Choosing operators to bound an observable: 8 electrons in 6 orbitals of the molecule C=NOS with its H5–C–N–O dihedral at 180°

The molecule CH₃NOS (SMILES C=NOS), with its H5–C–N–O dihedral at 180°. Bond lengths in Å: C–N 1.25; C–H6 1.09. We keep 8 electrons in 6 atom-centred combinations of RHF/6-31G* orbitals, and freeze the other 32. They are 1 = sp(C→H6), 2 = s(H6), 3 = p(O), 4 = sp(N), 5 = p(C), 6 = p(N).

Let a_p and b_p remove an up and a down electron from orbital p, and E_pq = a_p†a_q + b_p†b_q. Then H = Σ h_pq E_pq + ½ Σ (pq|rs) (E_pq E_rs − δ_qr E_ps) is defined by these rounded integrals, with h_pq = h_qp and (pq|rs) = (qp|rs) = (rs|pq). Any others are set to zero. That can drop small repulsion integrals, apart from their mean field, which we add to h. With that and the rounding, this H is only a model of the active space. Energies are in millihartree.
h11 = −2976, h22 = −2316, h33 = −2973, h44 = −3439, h55 = −2787, h66 = −3404, h12 = −418, h13 = 1, h14 = 101, h16 = 1, h24 = −19, h25 = 1, h34 = −1, h35 = −3, h36 = −103, h56 = −109
(11|11) = 818, (11|22) = 504, (11|33) = 223, (11|44) = 301, (11|55) = 608, (11|66) = 341, (22|22) = 817, (22|33) = 196, (22|44) = 214, (22|55) = 374, (22|66) = 240, (33|33) = 788, (33|44) = 331, (33|55) = 221, (33|66) = 355, (44|44) = 777, (44|55) = 318, (44|66) = 654, (55|55) = 607, (55|66) = 364, (66|66) = 750
(12|12) = 14, (14|14) = 3, (15|15) = 66, (16|16) = 2, (25|25) = 4, (36|36) = 4, (45|45) = 2, (46|46) = 76, (56|56) = 7
(11|12) = 6, (11|14) = 11, (11|24) = −7, (11|35) = 6, (11|36) = −2, (11|56) = −15, (22|12) = 22, (22|14) = 6, (22|24) = −15, (22|35) = 3, (22|56) = −7, (33|35) = 4, (33|36) = −5, (33|56) = −4, (44|12) = −8, (44|14) = 2, (44|24) = −3, (44|36) = −7, (44|56) = −19, (55|12) = −10, (55|14) = 3, (55|24) = −5, (55|35) = 5, (55|36) = −4, (55|56) = −7, (66|12) = −8, (66|14) = −4, (66|24) = −3, (66|36) = −6, (66|56) = −14
(13|15) = 2, (14|56) = −2, (15|16) = −7, (15|25) = 3, (15|45) = −2, (15|46) = 2, (16|46) = −3, (26|46) = 2, (34|46) = −3, (45|46) = −7

E₀ is the lowest energy of this finite-basis H for 8 electrons with total spin 0. ⟨H⟩ is linear in the moments γ_pq = ⟨E_pq⟩ and Γ(pq|rs) = ⟨E_pq E_rs⟩ − δ_qr γ_ps, the spin-free one- and two-electron reduced density matrices (RDMs). As H is real, we can take the state to be real, with γ_pq = γ_qp and Γ(pq|rs) = Γ(rs|pq) = Γ(qp|sr). Minimizing ⟨H⟩ over all values of the moments that meet a chosen set of necessary conditions is a semidefinite program, and gives a lower bound (the variational 2-RDM method, or bootstrap).

Our operators are the excitations E_pq, the triplet excitations M_pq = √6 b_p†a_q, the singlet pairs S_pq = b_q a_p + b_p a_q, the triplet pairs T_pq = √6 a_q a_p, the hole pairs S† and T†, and c_p = √2 a_p and c†. The square roots only clear fractions. Averaging a state over all directions of its spin leaves γ and Γ unchanged, so we always do so, for trial states too. Then γ and Γ determine the averages of our operators' products. Normal ordering gives
⟨E_pq†E_rs⟩ = δ_pr γ_qs + Γ(qp|rs)
⟨M_pq†M_rs⟩ = 3δ_pr γ_qs − Γ(qp|rs) − 2Γ(qs|rp)
⟨S_pq†S_rs⟩ = Γ(pr|qs) + Γ(ps|qr)
⟨T_pq†T_rs⟩ = Γ(pr|qs) − Γ(ps|qr)
For holes, add 2δ_pq w_rs + 2δ_rs w_pq − δ_ps w_rq − δ_rq w_ps to each Γ(pq|rs), where w = δ − γ.

The N-representability conditions that we impose are:
- Sum rules, two for the number of electrons and one for the total spin: Σ γ_pp = 8, Σ_r Γ(pq|rr) = 7γ_pq and Σ_r Γ(pr|rq) = −2γ_pq.
- Box bounds: 0 ≤ γ_pp ≤ 2, 0 ≤ Γ(pp|qq) ≤ 4, and any other γ is within ±1 and Γ within ±2.
- ⟨A†A⟩ ≥ 0 for each single operator A above.
- The square O†O has ⟨O†O⟩ ≥ 0 for every real combination O of the operators in a chosen basis, so that their moment matrix ⟨A†B⟩ is positive semidefinite. It has a block for each type of operator, and the constant 1 counts as type E. Complete blocks give the P (S, T), Q (S†, T†) and G (E, M) conditions.

This H is small enough to diagonalize, so we do that first. To make a trial state, we take the main kets of the exact lowest state, and optimize and round their amplitudes. This trial state, which we don't normalize, gives an upper bound. In its kets, pq creates the singlet pair a_p†b_q† + a_q†b_p†, and pp creates a_p†b_p†.
ψ = 200|12 33 44 56⟩ + 187|11 33 44 56⟩ + 141|11 33 44 66⟩ + 141|22 33 44 56⟩ + 136|12 33 44 66⟩ + 121|12 33 44 55⟩ + 110|11 33 44 55⟩ + 93|22 33 44 55⟩ + 92|22 33 44 66⟩ − 53|12 35 44 66⟩ − 48|11 35 44 66⟩ − 40|22 35 44 66⟩ + 37|12 36 44 55⟩ + 33|11 24 33 56⟩ + 33|11 24 33 66⟩ + 32|11 36 44 55⟩ + 30|22 36 44 55⟩ − 27|14 22 33 56⟩ − 25|14 22 33 66⟩ + 15|11 24 33 55⟩ − 13|14 22 33 55⟩ − 12|12 33 55 66⟩ + 11|15 26 33 44⟩ − 10|11 24 35 66⟩ − 10|11 33 55 66⟩ − 9|22 33 55 66⟩ + 8|14 22 35 66⟩ − 8|33 44 55 66⟩ + 6|12 44 55 66⟩ + 5|11 24 36 55⟩ + 5|11 44 55 66⟩ − 5|14 22 36 55⟩ + 5|22 44 55 66⟩ + 4|11 22 33 66⟩ + 3|11 22 33 56⟩ − 3|15 23 44 66⟩
Its energy is U ≈ −15169.481, and its correlation energy, counted from the determinant of its most occupied natural orbitals, is 49. The orbitals hold 1.13, 0.90, 1.93, 1.97, 0.98 and 1.09 electrons. By the gap we mean U minus the lower bound, and by a gain or loss a rise or fall of the lower bound. We also solve with complete blocks beforehand, and use that bound and E₀ to judge our progress and decide when to stop.

We want to bound X = γ22 in the lowest state with this number and spin. It is the number of electrons in orbital 2, and is 0.900 in ψ. That lowest state has ⟨H⟩ ≤ U, so we add that to the conditions, and find the least and the greatest X that they allow. We start from 93 operators, add 5 by a greedy search for the energy's bound, and drop 39 that add little to it. That gives this basis:
Block E: all but E13, E14, E23, E24, E31, E32, E44, E45, E53, E54, E63 and E64
Block M: M11, M12, M21, M22, M33, M34, M51, M55, M56, M61, M62, M65, M66
Block S: S11, S12, S15, S16, S22, S25, S55, S56
Block S†: S11†, S12†, S22†, S33†, S44†, S55†, S56†, S66†
Block c†: all but c5†

We first find the interval that complete blocks allow, so that we can stop if ours gets nearly as narrow. At each step we look for single operators or groups of up to three that would rule out the solution at either end, and shortlist them by cheap estimates that use ψ. We try each candidate by solving for both ends again, and keep the one that narrows the interval most per operator. Those that we show or work through are picked afterwards: the winner, the best for each end and for the energy, and a sample that favours the better ones. We give each with the lowest eigenvalue that its block would have at each end's solution, and with what it would gain for the energy's own lower bound. The ends are rounded outwards, and their rises and falls follow from the rounded ends. Choices are made before rounding, and ties or very near ties are broken arbitrarily. Gains, losses and computed bounds follow from the rounded gaps, so a very small gain or loss shows as zero. Moments, matrix entries, weights and other diagnostics are each rounded from unrounded values, so they can disagree in the last digits, or show as zero when small. Numbers are computed in floating point unless they are called proved. Proved bounds are also rounded outwards, and the proof rounds U up. By the minimizer we mean the optimal moments, taken near their analytic centre if they aren't unique.

Step 1. Now 0.603 ≤ X ≤ 1.234, and the gap is 63.1. We try 21 candidates, and show 7.
The solution with the greatest X has Γ(13|51) = −2 (0.14 in ψ; coefficient 4 in ⟨H⟩, counting every term with this moment), γ11 = 0.84, Γ(13|31) = −0.80 and Γ(15|51) = −0.52. For O = E31 + 0.9 E51,
⟨O†O⟩ = [γ11 + Γ(13|31)] + 0.81[γ11 + Γ(15|51)] + 1.8Γ(13|51) = 0.04 + 0.26 − 3.60 = −3.30, against 0.74 in ψ.
add | eigenvalue at the least X | at the greatest | rise of the least X | fall of the greatest | gain for the energy
E13 | −3.0 | −2.6 | 0.053 | 0.047 | 18.7
E31 | −3.2 | −3.0 | 0.057 | 0.055 | 20.7
E45 | −3.0 | −3.0 | 0.049 | 0.052 | 19.0
E54 | −2.6 | −2.6 | 0.042 | 0.044 | 16.5
M15, M31 | −6.2 | −5.7 | 0.062 | 0.058 | 22.2
M35 | −4.9 | −4.6 | 0.032 | 0.035 | 13.1
M41 | −4.7 | −4.0 | 0.037 | 0.041 | 15.4
We keep E31, which moves an electron from sp(C→H6) to p(O).

Step 2. Now 0.660 ≤ X ≤ 1.179, and the gap is 42.4. We try 23 candidates, and show 9.
The solution with the greatest X has Γ(15|45) = 2 (0.00 in ψ; coefficient −4 in ⟨H⟩), Γ(11|44) = 1.67, Γ(14|41) = −0.77 and Γ(55|55) = 0.34. For O = S14 − S55,
⟨O†O⟩ = [Γ(11|44) + Γ(14|41)] + 2Γ(55|55) − 4Γ(15|45) = 0.90 + 0.68 − 8.00 = −6.42, against 1.7 in ψ.
add | at the least | at the greatest | rise | fall | energy
E54 | −1.6 | −1.7 | 0.019 | 0.021 | 6.2
M14 | −0.37 | −0.77 | 0.019 | 0.025 | 7.1
M31 | −0.37 | −0.30 | 0.007 | 0.005 | 1.9
S14 | −3.2 | −3.5 | 0.053 | 0.061 | 17.4
S14† | −3.8 | −3.8 | 0.051 | 0.057 | 16.3
S36† | −0.81 | −0.88 | 0.009 | 0.010 | 3.1
T12†, T14† | −0.33 | −0.47 | 0.014 | 0.024 | 5.8
T35†, T36†, T56† | −0.77 | −0.92 | 0.013 | 0.016 | 4.5
T36†, T56† | −0.62 | −0.71 | 0.011 | 0.013 | 3.8
We keep S14, which takes a singlet pair from sp(C→H6) and sp(N).

Step 3. Now 0.713 ≤ X ≤ 1.118, and the gap is 25.01. We try 20 candidates, and show 8.
The solution with the greatest X has Γ(36|66) = 0.44 (0.18 in ψ; coefficient −12 in ⟨H⟩) and Γ(36|65) = 0.11 (0.37 in ψ; coefficient 0 in ⟨H⟩). For A = E66, B = E65 and C = E63,
⟨A†A⟩ = γ66 + Γ(66|66) = 1.51
⟨A†B⟩ = γ56 + Γ(56|66) = 1.33, ⟨B†B⟩ = γ55 + Γ(56|65) = 1.51
⟨A†C⟩ = γ36 + Γ(36|66) = 0.76, ⟨B†C⟩ = γ35 + Γ(36|65) = −0.26, ⟨C†C⟩ = γ33 + Γ(36|63) = 0.96
So O = A − 0.9B − 0.8C has ⟨O†O⟩ = −0.64, against 0.38 in ψ.
add | at the least | at the greatest | rise | fall | energy
E32 | −1.0 | −1.0 | 0.023 | 0.024 | 5.46
E63 | −0.33 | −0.38 | 0.021 | 0.032 | 5.96
M35, M36, M63 | −3.0 | −2.9 | 0.039 | 0.047 | 9.34
M63 | −1.2 | −1.3 | 0.019 | 0.018 | 4.28
S13 | −0.32 | −0.25 | 0.005 | 0.005 | 1.20
S35 | −0.41 | −0.51 | 0.014 | 0.018 | 3.92
T35†, T56† | −0.50 | −0.58 | 0.011 | 0.014 | 3.01
T36†, T56† | −0.65 | −0.69 | 0.014 | 0.017 | 3.53
We keep E63, which moves an electron from p(O) to p(N).

Step 4. Now 0.734 ≤ X ≤ 1.086, and the gap is 19.05. We try 21 candidates, and show 8.
The solution with the least X has Γ(23|62) = −0.61 (−0.11 in ψ; coefficient 0 in ⟨H⟩) and Γ(12|22) = 0.31 (0.42 in ψ; coefficient 44 in ⟨H⟩). For A = M22, B = M21 and C = M63,
⟨A†A⟩ = 3γ22 − 3Γ(22|22) = 1.66
⟨A†B⟩ = 3γ12 − 3Γ(12|22) = 1.84, ⟨B†B⟩ = 3γ11 − 2Γ(11|22) − Γ(12|21) = 2.20
⟨A†C⟩ = −Γ(22|36) − 2Γ(23|62) = 1.00, ⟨B†C⟩ = −Γ(12|63) − 2Γ(13|62) = −0.44, ⟨C†C⟩ = 3γ33 − 2Γ(33|66) − Γ(36|63) = 2.56
So O = A − 0.8B − 0.5C has ⟨O†O⟩ = −0.59, against 0.86 in ψ.
add | at the least | at the greatest | rise | fall | energy
E13 | −0.36 | −0.29 | 0.008 | 0.007 | 1.56
M32 | −0.45 | −0.40 | 0.000 | 0.000 | 0.00
M35 | −0.89 | −0.66 | 0.015 | 0.013 | 3.00
M36 | −1.0 | −0.92 | 0.011 | 0.009 | 2.07
M63 | −0.61 | −0.55 | 0.016 | 0.013 | 3.03
S35 | −0.15 | −0.21 | 0.003 | 0.004 | 0.82
S14† | −0.32 | −0.25 | 0.010 | 0.007 | 1.91
S15†, S23†, S26† | −0.51 | −0.54 | 0.017 | 0.015 | 3.32
We keep M63, which moves an electron from p(O) to p(N) and flips its spin.

Step 5. Now 0.750 ≤ X ≤ 1.073, and the gap is 16.02. We try 21 candidates, and show 7.
The solution with the greatest X has Γ(22|44) = 2.06 (1.76 in ψ) and Γ(26|54) = 0 (−0.07 in ψ; coefficient 0 in ⟨H⟩). For A = M42, B = M56 and C = M66,
⟨A†A⟩ = 3γ22 − 2Γ(22|44) − Γ(24|42) = 0.08
⟨A†B⟩ = −Γ(24|56) − 2Γ(26|54) = −0.17, ⟨B†B⟩ = 3γ66 − 2Γ(55|66) − Γ(56|65) = 1.10
⟨A†C⟩ = −Γ(24|66) − 2Γ(26|64) = −0.19, ⟨B†C⟩ = −3Γ(56|66) = −1.43, ⟨C†C⟩ = 3γ66 − 3Γ(66|66) = 1.98
So O = A + 0.9B + 0.7C has ⟨O†O⟩ = −0.43, against 0.065 in ψ.
add | at the least | at the greatest | rise | fall | energy
M14 | −0.035 | −0.092 | 0.001 | 0.005 | 0.56
M31 | −0.060 | −0.089 | 0.002 | 0.004 | 0.46
M42 | −0.23 | −0.29 | 0.006 | 0.011 | 1.60
M41 | −0.27 | −0.41 | 0.008 | 0.009 | 1.63
M46 | −0.39 | −0.23 | 0.001 | 0.001 | 0.25
S14† | −0.31 | −0.26 | 0.009 | 0.007 | 1.52
T14†, T56† | −0.32 | −0.21 | 0.001 | 0.001 | 0.19
We keep M42, which moves an electron from s(H6) to sp(N) and flips its spin.

Step 6. Now 0.756 ≤ X ≤ 1.062, and the gap is 14.42. We try 23 candidates, and show 10.
The solution with the greatest X has Γ(15|45) = 0.13 (0.00 in ψ; coefficient −4 in ⟨H⟩) and Γ(11|44) = 1.89 (2.21 in ψ). For A = S14†, B = S55† and C = S56†,
⟨A†A⟩ = 2 − γ11 − γ44 + Γ(11|44) + Γ(14|41) = 0.05
⟨A†B⟩ = 2Γ(15|45) = 0.26, ⟨B†B⟩ = 4 − 4γ55 + 2Γ(55|55) = 0.61
⟨A†C⟩ = Γ(15|46) + Γ(16|45) = 0.09, ⟨B†C⟩ = −2γ56 + 2Γ(55|56) = −0.86, ⟨C†C⟩ = 2 − γ55 − γ66 + Γ(55|66) + Γ(56|65) = 1.25
So O = A − 0.9B − 0.6C has ⟨O†O⟩ = −0.51, against 0.026 in ψ.
add | at the least | at the greatest | rise | fall | energy
E32 | −0.14 | −0.14 | 0.002 | 0.003 | 0.47
M24 | −0.021 | −0.023 | 0.003 | 0.003 | 0.57
M31 | −0.073 | −0.094 | 0.003 | 0.004 | 0.59
M35 | −0.27 | −0.28 | 0.002 | 0.002 | 0.42
M36 | −0.075 | −0.12 | 0.002 | 0.003 | 0.49
M41 | −0.21 | −0.22 | 0.005 | 0.002 | 0.63
S23 | −0.037 | −0.036 | 0.000 | 0.000 | 0.00
S14† | −0.23 | −0.29 | 0.004 | 0.006 | 0.75
T16†, T46† | −0.038 | −0.047 | 0.009 | 0.009 | 1.69
T26†, T46† | −0.019 | −0.024 | 0.003 | 0.002 | 0.56
We keep S14†, which puts a singlet pair into sp(C→H6) and sp(N).

Step 7. Now 0.760 ≤ X ≤ 1.056, and the gap is 13.67. We try 24 candidates, and show 9.
The solution with the greatest X has γ11 = 0.99 (1.13 in ψ) and Γ(16|54) = 0 (0.06 in ψ; coefficient 0 in ⟨H⟩). For A = M41, B = M56 and C = M66,
⟨A†A⟩ = 3γ11 − 2Γ(11|44) − Γ(14|41) = 0.09
⟨A†B⟩ = −Γ(14|56) − 2Γ(16|54) = 0.20, ⟨B†B⟩ = 3γ66 − 2Γ(55|66) − Γ(56|65) = 1.09
⟨A†C⟩ = −Γ(14|66) − 2Γ(16|64) = 0.00, ⟨B†C⟩ = −3Γ(56|66) = −1.43, ⟨C†C⟩ = 3γ66 − 3Γ(66|66) = 1.98
So O = A − 0.9B − 0.7C has ⟨O†O⟩ = −0.22, against 0.11 in ψ.
add | at the least | at the greatest | rise | fall | energy
E45 | −0.11 | −0.10 | 0.004 | 0.001 | 0.52
E64 | −0.021 | −0.026 | 0.001 | 0.001 | 0.21
M16, M26, M31 | −0.16 | −0.17 | 0.003 | 0.003 | 0.57
M31 | −0.071 | −0.093 | 0.003 | 0.003 | 0.52
M41 | −0.19 | −0.22 | 0.007 | 0.004 | 1.10
S23 | −0.040 | −0.031 | 0.000 | 0.000 | 0.00
S36† | −0.10 | −0.10 | 0.002 | 0.002 | 0.47
T12†, T24† | −0.032 | −0.026 | 0.006 | 0.004 | 0.97
T16†, T46† | −0.031 | −0.044 | 0.009 | 0.008 | 1.65
We keep M41, which moves an electron from sp(C→H6) to sp(N) and flips its spin.

Step 8. Now 0.767 ≤ X ≤ 1.052, and the gap is 12.57. We try 21 candidates, and show 7.
The solution with the least X has γ22 = 0.77 (0.90 in ψ) and Γ(33|66) = 2.090 (2.065 in ψ). For A = M36, B = M42 and C = M66,
⟨A†A⟩ = 3γ66 − 2Γ(33|66) − Γ(36|63) = 0.140
⟨A†B⟩ = −Γ(24|36) − 2Γ(26|34) = −0.018, ⟨B†B⟩ = 3γ22 − 2Γ(22|44) − Γ(24|42) = 0.033
⟨A†C⟩ = −3Γ(36|66) = −0.531, ⟨B†C⟩ = −Γ(24|66) − 2Γ(26|64) = −0.027, ⟨C†C⟩ = 3γ66 − 3Γ(66|66) = 1.99
So O = A + 0.5B + 0.3C has ⟨O†O⟩ = −0.017, against 0.013 in ψ.
add | at the least | at the greatest | rise | fall | energy
E13 | −0.042 | −0.048 | 0.003 | 0.004 | 0.62
E64 | −0.020 | −0.023 | 0.002 | 0.002 | 0.39
M14 | −0.011 | −0.017 | 0.003 | 0.003 | 0.58
M24 | −0.011 | −0.017 | 0.001 | 0.001 | 0.24
M35 | −0.24 | −0.25 | 0.001 | 0.002 | 0.32
M36 | −0.060 | −0.082 | 0.002 | 0.004 | 0.55
S45 | −0.0079 | −0.015 | 0.001 | 0.002 | 0.22
We keep E13, which moves an electron from p(O) to sp(C→H6).

Step 9. Now 0.770 ≤ X ≤ 1.048, and the gap is 11.95. We try 22 candidates, and show 10.
The solution with the least X has Γ(34|45) = 0.156 (0.24 in ψ; coefficient 0 in ⟨H⟩), γ33 = 1.93, γ35 = −0.250, γ55 = 0.98, Γ(34|43) = −1.89 and Γ(45|54) = −0.96. For O = E45 + 0.9 E43,
⟨O†O⟩ = [γ55 + Γ(45|54)] + 0.81[γ33 + Γ(34|43)] + 1.8[γ35 + Γ(34|45)] = 0.020 + 0.032 − 0.169 = −0.117, against 0.032 in ψ.
add | at the least | at the greatest | rise | fall | energy
E32 | −0.12 | −0.12 | 0.002 | 0.005 | 0.64
E45 | −0.089 | −0.071 | 0.000 | 0.000 | 0.03
M14 | −0.012 | −0.016 | 0.003 | 0.003 | 0.54
M32, M52 | −0.10 | −0.089 | 0.000 | 0.001 | 0.16
M35 | −0.21 | −0.22 | 0.001 | 0.001 | 0.19
M36 | −0.054 | −0.075 | 0.002 | 0.003 | 0.43
S66 | −0.0032 | −0.0047 | 0.000 | 0.000 | 0.02
T13†, T46† | −0.012 | −0.019 | 0.001 | 0.002 | 0.30
T16†, T46† | −0.021 | −0.028 | 0.004 | 0.007 | 0.98
T34†, T45† | −0.078 | −0.054 | 0.000 | 0.000 | 0.00
We keep E32, which moves an electron from s(H6) to p(O).

Step 10. Now 0.772 ≤ X ≤ 1.043, and the gap is 11.31. We try 25 candidates, and show 7.
The solution with the greatest X has γ14 = −0.22 (−0.16 in ψ; coefficient 202 in ⟨H⟩) and Γ(44|66) = 2.07 (2.14 in ψ). For A = T46† and B = T16†,
⟨A†A⟩ = 6 − 3γ44 − 3γ66 + Γ(44|66) − Γ(46|64) = 0.043
⟨A†B⟩ = −3γ14 + Γ(14|66) − Γ(16|64) = 0.32, ⟨B†B⟩ = 6 − 3γ11 − 3γ66 + Γ(11|66) − Γ(16|61) = 1.34
So O = A − 0.2B has ⟨O†O⟩ = −0.031, against 0.0023 in ψ.
add | at the least | at the greatest | rise | fall | energy
T16†, T46† | −0.024 | −0.032 | 0.005 | 0.007 | 0.96
M14 | −0.010 | −0.0092 | 0.003 | 0.003 | 0.40
M31, M32 | −0.051 | −0.067 | 0.003 | 0.004 | 0.48
S24 | −0.0044 | −0.0087 | 0.002 | 0.002 | 0.38
S44 | −0.0018 | −0.0065 | 0.001 | 0.002 | 0.28
S45 | −0.00071 | −0.011 | 0.000 | 0.001 | 0.04
T16†, T25†, T46† | −0.026 | −0.036 | 0.005 | 0.007 | 0.98
We keep T16† and T46†.

Step 11. Now 0.777 ≤ X ≤ 1.036, and the gap is 10.35. We try 22 candidates, and show 5.
The solution with the least X has γ22 = 0.78 (0.90 in ψ) and Γ(15|51) = −0.67 (−0.58 in ψ; coefficient 66 in ⟨H⟩). For A = E52, B = E51, C = E34 and D = E54,
⟨A†A⟩ = γ22 + Γ(25|52) = 0.451
⟨A†B⟩ = γ12 + Γ(15|52) = 0.496, ⟨B†B⟩ = γ11 + Γ(15|51) = 0.579
⟨A†C⟩ = Γ(25|34) = 0.007, ⟨B†C⟩ = Γ(15|34) = −0.011, ⟨C†C⟩ = γ44 + Γ(34|43) = 0.073
⟨A†D⟩ = γ24 + Γ(25|54) = 0.101, ⟨B†D⟩ = γ14 + Γ(15|54) = −0.091, ⟨C†D⟩ = Γ(34|45) = 0.238, ⟨D†D⟩ = γ44 + Γ(45|54) = 1.01
So O = A − 0.9B + 0.8C − 0.4D has ⟨O†O⟩ = −0.036, against 0.027 in ψ.
add | at the least | at the greatest | rise | fall | energy
E53 | −0.050 | −0.059 | 0.002 | 0.002 | 0.34
E54 | −0.028 | −0.026 | 0.005 | 0.005 | 0.87
M24 | −0.013 | −0.014 | 0.004 | 0.004 | 0.65
M31, M32, M54 | −0.063 | −0.084 | 0.002 | 0.003 | 0.37
T45† | −0.014 | −0.028 | 0.000 | 0.001 | 0.11
We keep E54, which moves an electron from sp(N) to p(C).

Step 12. Now 0.782 ≤ X ≤ 1.031, and the gap is 9.48. We try 23 candidates, and show 10.
The solution with the greatest X has Γ(33|44) = 3.73 (3.80 in ψ) and Γ(34|43) = −1.86 (−1.90 in ψ; coefficient 0 in ⟨H⟩). For A = T34† and B = T16†,
⟨A†A⟩ = 6 − 3γ33 − 3γ44 + Γ(33|44) − Γ(34|43) = 0
⟨A†B⟩ = Γ(13|64) − Γ(14|63) = 0.129, ⟨B†B⟩ = 6 − 3γ11 − 3γ66 + Γ(11|66) − Γ(16|61) = 1.32
So O = A − 0.1B has ⟨O†O⟩ = −0.013, against 0.0031 in ψ.
add | at the least | at the greatest | rise | fall | energy
E45 | −0.11 | −0.16 | 0.002 | 0.004 | 0.43
E64 | −0.011 | −0.037 | 0.001 | 0.003 | 0.22
M15, M31, M45 | −0.13 | −0.19 | 0.002 | 0.003 | 0.31
M31, M43, M45 | −0.12 | −0.17 | 0.002 | 0.003 | 0.29
M36 | −0.012 | −0.019 | 0.001 | 0.002 | 0.21
M52 | −0.018 | −0.044 | 0.000 | 0.000 | 0.01
S66 | −0.0058 | −0.019 | 0.001 | 0.001 | 0.09
T26† | −0.018 | −0.020 | 0.004 | 0.003 | 0.48
T34† | −0.016 | −0.022 | 0.004 | 0.005 | 0.59
T36†, T56† | −0.015 | −0.028 | 0.001 | 0.001 | 0.08
We keep T34†, which puts a triplet pair into p(O) and sp(N).

Step 13. Now 0.786 ≤ X ≤ 1.026, and the gap is 8.89. We try 23 candidates, and show 10.
The solution with the greatest X has Γ(34|46) = −0.272 (−0.246 in ψ; coefficient −6 in ⟨H⟩), γ44 = 1.948 (1.968 in ψ), Γ(34|45) = 0.219 (0.244 in ψ; coefficient 0 in ⟨H⟩), Γ(34|43) = −1.868, Γ(45|54) = −0.97, Γ(45|64) = −0.866 and Γ(46|64) = −1.057. For O = E34 + 0.5 E64 + 0.26 E54,
⟨O†O⟩ = [γ44 + Γ(34|43)] + 0.25[γ44 + Γ(46|64)] + 0.0676[γ44 + Γ(45|54)] + Γ(34|46) + 0.52Γ(34|45) + 0.26Γ(45|64) = 0.0800 + 0.2228 + 0.0661 − 0.2720 + 0.1139 − 0.2252 = −0.0144, against 0.014 in ψ.
add | at the least | at the greatest | rise | fall | energy
E45 | −0.093 | −0.10 | 0.002 | 0.003 | 0.38
E53 | −0.049 | −0.054 | 0.002 | 0.002 | 0.29
E64 | −0.018 | −0.037 | 0.002 | 0.005 | 0.49
M32 | −0.036 | −0.039 | 0.001 | 0.001 | 0.19
M35 | −0.028 | −0.051 | 0.002 | 0.002 | 0.30
M45, M64 | −0.12 | −0.079 | 0.000 | 0.000 | 0.02
S24, S44, S66 | −0.018 | −0.041 | 0.004 | 0.005 | 0.69
S44 | −0.0021 | −0.0061 | 0.001 | 0.001 | 0.20
T15†, T25† | −0.051 | −0.048 | 0.005 | 0.006 | 0.79
T26† | −0.015 | −0.017 | 0.003 | 0.003 | 0.48
We keep E64, which moves an electron from sp(N) to p(N).

Step 14. Now 0.788 ≤ X ≤ 1.021, and the gap is 8.40. We try 24 candidates, and show 6.
The solution with the greatest X has Γ(22|44) = 1.97 (1.76 in ψ) and Γ(22|22) = 0.42 (0.32 in ψ). For A = M42, B = M22, C = M11 and D = M24,
⟨A†A⟩ = 3γ22 − 2Γ(22|44) − Γ(24|42) = 0.0720
⟨A†B⟩ = −3Γ(22|24) = −0.3458, ⟨B†B⟩ = 3γ22 − 3Γ(22|22) = 1.7933
⟨A†C⟩ = −Γ(11|24) − 2Γ(12|41) = 0.3161, ⟨B†C⟩ = −Γ(11|22) − 2Γ(12|21) = −1.7109, ⟨C†C⟩ = 3γ11 − 3Γ(11|11) = 1.774
⟨A†D⟩ = −3Γ(24|24) = −0.045, ⟨B†D⟩ = 3γ24 − 3Γ(22|24) = 0.272, ⟨C†D⟩ = −Γ(11|24) − 2Γ(12|41) = 0.316, ⟨D†D⟩ = 3γ44 − 2Γ(22|44) − Γ(24|42) = 2.86
So O = A + 0.7B + 0.5C − 0.1D has ⟨O†O⟩ = −0.0035, against 0.015 in ψ.
add | at the least | at the greatest | rise | fall | energy
E53 | −0.052 | −0.058 | 0.003 | 0.002 | 0.36
M24 | −0.0093 | −0.011 | 0.003 | 0.003 | 0.52
S24 | −0.0062 | −0.0094 | 0.004 | 0.003 | 0.52
S35 | −0.0044 | −0.0075 | 0.001 | 0.000 | 0.10
T23† | −0.0053 | −0.0064 | 0.001 | 0.001 | 0.17
T26† | −0.017 | −0.021 | 0.004 | 0.004 | 0.60
We keep T26†, which puts a triplet pair into s(H6) and p(N).

Step 15. Now 0.792 ≤ X ≤ 1.017, and the gap is 7.80. We try 20 candidates, and show 8.
The solution with the greatest X has γ11 = 1.02 (1.13 in ψ) and Γ(13|31) = −0.98 (−1.09 in ψ; coefficient 0 in ⟨H⟩). For A = M31, B = M32 and C = M51,
⟨A†A⟩ = 3γ11 − 2Γ(11|33) − Γ(13|31) = 0.094
⟨A†B⟩ = 3γ12 − 2Γ(12|33) − Γ(13|32) = 0.12, ⟨B†B⟩ = 3γ22 − 2Γ(22|33) − Γ(23|32) = 0.15
⟨A†C⟩ = −2Γ(11|35) − Γ(13|51) = 0.46, ⟨B†C⟩ = −2Γ(12|35) − Γ(15|32) = 0.33, ⟨C†C⟩ = 3γ11 − 2Γ(11|55) − Γ(15|51) = 1.65
So O = A − 0.2B − 0.2C has ⟨O†O⟩ = −0.040, against 0.010 in ψ.
add | at the least | at the greatest | rise | fall | energy
S24 | −0.0065 | −0.0095 | 0.003 | 0.004 | 0.51
E45 | −0.070 | −0.091 | 0.003 | 0.004 | 0.47
E53 | −0.056 | −0.059 | 0.003 | 0.003 | 0.37
M31, M32 | −0.062 | −0.065 | 0.002 | 0.003 | 0.29
M35 | −0.019 | −0.017 | 0.002 | 0.002 | 0.25
S44, S66 | −0.0080 | −0.013 | 0.001 | 0.002 | 0.26
S24† | −0.030 | −0.029 | 0.001 | 0.002 | 0.17
S35† | −0.076 | −0.11 | 0.000 | 0.001 | 0.09
We keep S24, which takes a singlet pair from s(H6) and sp(N).

Step 16. Now 0.795 ≤ X ≤ 1.013, and the gap is 7.29. We try 21 candidates, and show 7.
The solution with the greatest X has γ55 = 1.001 (0.981 in ψ) and γ22 = 1.01 (0.90 in ψ). For A = S55†, B = S56† and C = S24†,
⟨A†A⟩ = 4 − 4γ55 + 2Γ(55|55) = 0.608
⟨A†B⟩ = −2γ56 + 2Γ(55|56) = −0.878, ⟨B†B⟩ = 2 − γ55 − γ66 + Γ(55|66) + Γ(56|65) = 1.274
⟨A†C⟩ = 2Γ(25|45) = −0.018, ⟨B†C⟩ = Γ(25|46) + Γ(26|45) = −0.026, ⟨C†C⟩ = 2 − γ22 − γ44 + Γ(22|44) + Γ(24|42) = 0.049
So O = A + 0.7B + 0.6C has ⟨O†O⟩ = −0.023, against 0.015 in ψ.
add | at the least | at the greatest | rise | fall | energy
E45 | −0.088 | −0.11 | 0.003 | 0.004 | 0.47
M31, M43 | −0.056 | −0.073 | 0.002 | 0.001 | 0.22
M35 | −0.016 | −0.018 | 0.002 | 0.001 | 0.20
M36 | −0.011 | −0.012 | 0.002 | 0.001 | 0.15
S24† | −0.034 | −0.031 | 0.001 | 0.001 | 0.11
S35† | −0.094 | −0.13 | 0.001 | 0.001 | 0.11
S36† | −0.013 | −0.020 | 0.002 | 0.002 | 0.29
We keep E45, which moves an electron from p(C) to sp(N).

Step 17. Now 0.798 ≤ X ≤ 1.009, and the gap is 6.82. We try 23 candidates, and show 6.
The solution with the least X has γ22 = 0.80 (0.90 in ψ). For A = E42, B = E53, C = E63 and D = E11,
⟨A†A⟩ = γ22 + Γ(24|42) = 0.049
⟨A†B⟩ = Γ(24|53) = 0, ⟨B†B⟩ = γ33 + Γ(35|53) = 1.07
⟨A†C⟩ = Γ(24|63) = 0.053, ⟨B†C⟩ = Γ(35|63) = −0.909, ⟨C†C⟩ = γ33 + Γ(36|63) = 0.92
⟨A†D⟩ = Γ(11|24) = 0.294, ⟨B†D⟩ = Γ(11|35) = −0.345, ⟨C†D⟩ = Γ(11|36) = 0.288, ⟨D†D⟩ = γ11 + Γ(11|11) = 1.90
So O = A − 0.3B − 0.3C − 0.2D has ⟨O†O⟩ = −0.016, against 0.020 in ψ.
add | at the least | at the greatest | rise | fall | energy
E53 | −0.055 | −0.055 | 0.003 | 0.003 | 0.38
M35 | −0.019 | −0.022 | 0.002 | 0.002 | 0.26
M36 | −0.015 | −0.022 | 0.002 | 0.003 | 0.29
S44 | −0.0031 | −0.0036 | 0.001 | 0.001 | 0.11
S36† | −0.011 | −0.013 | 0.002 | 0.002 | 0.26
T12, T14 | −0.0016 | 0.0038 | 0.000 | 0.000 | 0.00
We keep E53, which moves an electron from p(O) to p(C).

Step 18. Now 0.801 ≤ X ≤ 1.006, and the gap is 6.44. We try 23 candidates, and show 7.
The solution with the greatest X has γ55 = 1.001 (0.981 in ψ) and Γ(36|65) = 0.400 (0.369 in ψ; coefficient 0 in ⟨H⟩). For A = S36†, B = S55† and C = S56†,
⟨A†A⟩ = 2 − γ33 − γ66 + Γ(33|66) + Γ(36|63) = 0.061
⟨A†B⟩ = 2Γ(35|65) = −0.160, ⟨B†B⟩ = 4 − 4γ55 + 2Γ(55|55) = 0.617
⟨A†C⟩ = −γ35 + Γ(35|66) + Γ(36|65) = 0.269, ⟨B†C⟩ = −2γ56 + 2Γ(55|56) = −0.884, ⟨C†C⟩ = 2 − γ55 − γ66 + Γ(55|66) + Γ(56|65) = 1.276
So O = A − 0.9B − 0.8C has ⟨O†O⟩ = −0.038, against 0.0031 in ψ.
add | at the least | at the greatest | rise | fall | energy
E24 | −0.0020 | −0.0033 | 0.005 | 0.006 | 0.66
M16, M25, M45 | −0.014 | −0.020 | 0.001 | 0.001 | 0.10
M53 | −0.016 | −0.016 | 0.003 | 0.003 | 0.41
S35, S44 | −0.0057 | −0.0067 | 0.002 | 0.002 | 0.22
S36† | −0.014 | −0.020 | 0.003 | 0.004 | 0.44
T12†, T15† | −0.010 | −0.017 | 0.004 | 0.005 | 0.54
T35†, T36† | −0.0093 | −0.012 | 0.001 | 0.002 | 0.18
We keep E24, which moves an electron from sp(N) to s(H6).

Step 19. Now 0.806 ≤ X ≤ 1.000, and the gap is 5.78. We try 20 candidates, and show 9.
The solution with the greatest X has γ14 = −0.191 (−0.157 in ψ; coefficient 202 in ⟨H⟩) and Γ(44|66) = 2.106 (2.138 in ψ). For A = T46†, B = T16† and C = T15†,
⟨A†A⟩ = 6 − 3γ44 − 3γ66 + Γ(44|66) − Γ(46|64) = 0.0430
⟨A†B⟩ = −3γ14 + Γ(14|66) − Γ(16|64) = 0.236, ⟨B†B⟩ = 6 − 3γ11 − 3γ66 + Γ(11|66) − Γ(16|61) = 1.300
⟨A†C⟩ = Γ(14|56) − Γ(16|54) = −0.184, ⟨B†C⟩ = −3γ56 + Γ(11|56) − Γ(15|61) = −1.257, ⟨C†C⟩ = 6 − 3γ11 − 3γ55 + Γ(11|55) − Γ(15|51) = 1.46
So O = A − 0.35B − 0.2C has ⟨O†O⟩ = −0.0069, against 0.0043 in ψ.
add | at the least | at the greatest | rise | fall | energy
E14 | −0.0037 | −0.0070 | 0.003 | 0.004 | 0.40
M24 | −0.0065 | −0.0055 | 0.002 | 0.002 | 0.19
S35 | −0.0037 | −0.0045 | 0.001 | 0.001 | 0.09
S35, S44 | −0.0077 | −0.0080 | 0.002 | 0.002 | 0.26
S36† | −0.018 | −0.019 | 0.004 | 0.004 | 0.44
T15† | −0.0059 | −0.0073 | 0.006 | 0.007 | 0.73
T23† | −0.0027 | −0.0035 | 0.001 | 0.001 | 0.09
T36†, T56† | −0.014 | −0.016 | 0.001 | 0.002 | 0.18
T45† | −0.0074 | −0.0081 | 0.001 | 0.001 | 0.09
We keep T15†, which puts a triplet pair into sp(C→H6) and p(C).

Step 20. Now 0.812 ≤ X ≤ 0.993, and the gap is 5.05. We try 21 candidates, and show 8.
add | at the least | at the greatest | rise | fall | energy
M24 | −0.0083 | −0.0065 | 0.001 | 0.001 | 0.15
M53 | −0.014 | −0.014 | 0.004 | 0.003 | 0.43
M35 | −0.030 | −0.031 | 0.003 | 0.004 | 0.42
S24† | −0.0046 | −0.0046 | 0.001 | 0.001 | 0.15
S34† | −0.010 | −0.011 | 0.000 | 0.000 | 0.00
T12, T24, T56 | −0.000079 | 0.0036 | 0.000 | 0.000 | 0.00
T35†, T36†, T56† | −0.013 | −0.016 | 0.002 | 0.002 | 0.26
T45† | −0.011 | −0.0094 | 0.002 | 0.001 | 0.16
We keep M53, which moves an electron from p(O) to p(C) and flips its spin.

Step 21. Now 0.816 ≤ X ≤ 0.990, and the gap is 4.62. We try 20 candidates, and show 10.
add | at the least | at the greatest | rise | fall | energy
M15, M26, M45 | −0.013 | −0.021 | 0.002 | 0.004 | 0.25
M15, M45 | −0.011 | −0.017 | 0.001 | 0.003 | 0.21
M24 | −0.0060 | −0.0046 | 0.002 | 0.002 | 0.16
M35 | −0.014 | −0.019 | 0.003 | 0.004 | 0.38
M35, M36 | −0.021 | −0.027 | 0.004 | 0.005 | 0.49
S35 | −0.0061 | −0.0073 | 0.001 | 0.002 | 0.19
S36 | −0.0024 | −0.0032 | 0.000 | 0.001 | 0.05
S44 | −0.0044 | −0.0043 | 0.001 | 0.001 | 0.13
S24† | −0.0059 | −0.0056 | 0.002 | 0.003 | 0.24
T13† | −0.0044 | −0.0055 | 0.001 | 0.002 | 0.15
We keep M35, which moves an electron from p(C) to p(O) and flips its spin.

Step 22. Now 0.819 ≤ X ≤ 0.986, and the gap is 4.24. We try 23 candidates, and show 5.
add | at the least | at the greatest | rise | fall | energy
M15, M25, M31 | −0.011 | −0.015 | 0.001 | 0.001 | 0.05
M15, M45 | −0.010 | −0.017 | 0.001 | 0.002 | 0.15
M24 | −0.0053 | −0.0045 | 0.002 | 0.001 | 0.14
M36 | −0.0079 | −0.010 | 0.001 | 0.001 | 0.11
S24† | −0.0051 | −0.0055 | 0.003 | 0.003 | 0.25
We keep S24†, which puts a singlet pair into s(H6) and sp(N).

Step 23. Now 0.822 ≤ X ≤ 0.983, and the gap is 3.99. We try 22 candidates, and show 6.
add | at the least | at the greatest | rise | fall | energy
S35 | −0.0053 | −0.0060 | 0.001 | 0.001 | 0.16
M14 | −0.0057 | −0.0043 | 0.001 | 0.001 | 0.10
S44, S66 | −0.0070 | −0.0074 | 0.001 | 0.001 | 0.16
S34† | −0.0069 | −0.0063 | 0.000 | 0.000 | 0.00
T12†, T36† | −0.010 | −0.012 | 0.000 | 0.000 | 0.01
T23† | −0.0027 | −0.0037 | 0.000 | 0.001 | 0.06
We keep S35, which takes a singlet pair from p(O) and p(C).

We have added 24 operators. We stop here to keep the program small. A greedy search for the energy's bound, in which we allow larger groups, would have added E14, E24, E31, E32, E45, E53, E54, E63, E64, M35, M41, M53, M63, S14, S14†, S36†, T12†, T13†, T15†, T16†, T34†, T45†, T46† and T56† instead.
basis | least X | greatest X | energy's gap
chosen for X | 0.823 | 0.982 | 3.83
chosen for the energy | 0.827 | 0.977 | 3.43
complete | 0.842 | 0.960 | 2.144

For a proof, we bound H + fX from below with our basis, where 1/|f| is about the multiplier of the energy condition at each end. The certificates, rounded to rational numbers and verified in exact arithmetic, prove that in every state with this number and spin:
⟨H⟩ + 98X ≥ −15088.77, so ⟨H⟩ ≤ −15169.48 gives X ≥ 0.823.
⟨H⟩ − 97X ≥ −15264.65, so ⟨H⟩ ≤ −15169.48 gives X ≤ 0.982.
So we have proved 0.823 ≤ X ≤ 0.982 in the lowest state of this H with this number and spin. The exact state from our earlier diagonalization has X ≈ 0.900.